Temple and Schur bounds for Mn₄ as a square with coupled diagonals

All 4 sites are Mn²⁺ (s = 5/2). H = Σ J Sᵢ·Sⱼ over 6 bonds (model values, cm⁻¹):
J = 6 on 1–2, 1–4, 2–3
J = 4 on 3–4
J = 1 on 1–3, 2–4
Bound E(S), the lowest energy of total spin S, and find the ground state's spin.

Bounds are rounded outwards (lower ones down, upper ones up), and the squared elements w and the terms of Schur's sum are rounded up. Errors and differences come from the printed numbers.

With S(…) summing spins, H is H₀ = S₁·S₃ + S₂·S₄ + 6 S(1,3)·S(2,4) plus V = −2 S₃·S₄. If S(1,3) and S(2,4) have spins a and b, H₀ has Kambe's levels ε = −2.5 a(a+1) − 2.5 b(b+1) + 3 S(S+1) − 17.5. Also −2 S₃·S₄ ≥ −2×(5/2)×(5/2) = −12.5.

By Weyl, a sector's nth level is at least its nth ε − 12.5; ρ is this bound for n = 2. Its first Kambe state has ⟨H⟩ = η ≥ E, where each bond of V adds J × projection factors × the dot product of the groups it joins. V's squared elements w to other states follow from 6j symbols, and only nonzero ones are listed. Temple gives E ≥ η − Σw/(ρ − η) if η < ρ. The Schur complement gives E ≥ L if L < ρ and Σ w/(ε − 12.5 − L) ≤ η − L.

S = 0, 6 multiplets: (a, b) = (5, 5) at ε = −167.5, (4, 4) at −117.5, (3, 3) at −77.5, (2, 2) at −47.5, …
  η = −167.5 − 2×(1/2)×(1/2)×(−30) = −152.5, and ρ = −130.
  To (4, 4) at −117.5: w = 2²×275/144 < 7.639
  Temple: E ≥ −152.5 − 7.639/22.5 ≥ −152.840.
  Schur: L = −152.835 works, as 7.639/22.835 ≤ 0.3346 ≤ 0.335.

S = 1, 15 multiplets: (a, b) = (5, 5) at ε = −161.5, (4, 5) at −136.5, (5, 4) at −136.5, (4, 4) at −111.5, …
  η = −161.5 − 2×(1/2)×(1/2)×(−29) = −147, and ρ = −149.
  To (4, 5) at −136.5: w = 2²×3/8 = 1.5
  To (5, 4) at −136.5: w = 2²×3/8 = 1.5
  To (4, 4) at −111.5: w = 2²×11/6 < 7.334
  Temple fails, as η ≥ ρ.
  Schur: L = −150.075 works, as 1.5/1.075 + 1.5/1.075 + 7.334/26.075 ≤ 1.3954 + 1.3954 + 0.2813 = 3.0721 ≤ 3.075.

S = 2, 21 multiplets: (a, b) = (5, 5) at ε = −149.5, (4, 5) at −124.5, (5, 4) at −124.5, (3, 5) at −104.5, …
  η = −149.5 − 2×(1/2)×(1/2)×(−27) = −136, and ρ = −137.
  To (4, 5) at −124.5: w = 2²×13/12 < 4.334
  To (5, 4) at −124.5: w = 2²×13/12 < 4.334
  To (4, 4) at −99.5: w = 2²×91/54 < 6.741
  Temple fails, as η ≥ ρ.
  Schur: L = −139.591 works, as 4.334/2.591 + 4.334/2.591 + 6.741/27.591 ≤ 1.6728 + 1.6728 + 0.2444 = 3.59 ≤ 3.591.

Diagonalization certifies −152.670300 ≤ E(0) ≤ −152.670299. Errors from that upper end, relative to η − E ≈ −152.5 + 152.670299 = 0.170299, with Schur and Ritz keeping the lowest Kambe states exactly:
  Weyl: ≥ −180 (16048%)
  Temple: ≥ −152.840 (99.6%)
  1 state: ≥ −152.835 (96.7%), ≤ −152.5 (100%)
  2 states: ≥ −152.67065 (0.21%), ≤ −152.6691 (0.70%)
  3 states: ≥ −152.670301 (<0.01%), ≤ −152.670292 (<0.01%)

For other spins Weyl gives E(3) ≥ −144 from (5, 5), E(4) ≥ −120 from (5, 5), E(5) ≥ −90 from (5, 5), and no less for the rest. So S = 0 is lowest, by between −150.075 + 152.670299 = 2.595299 and −147 + 152.6703 = 5.6703 cm⁻¹.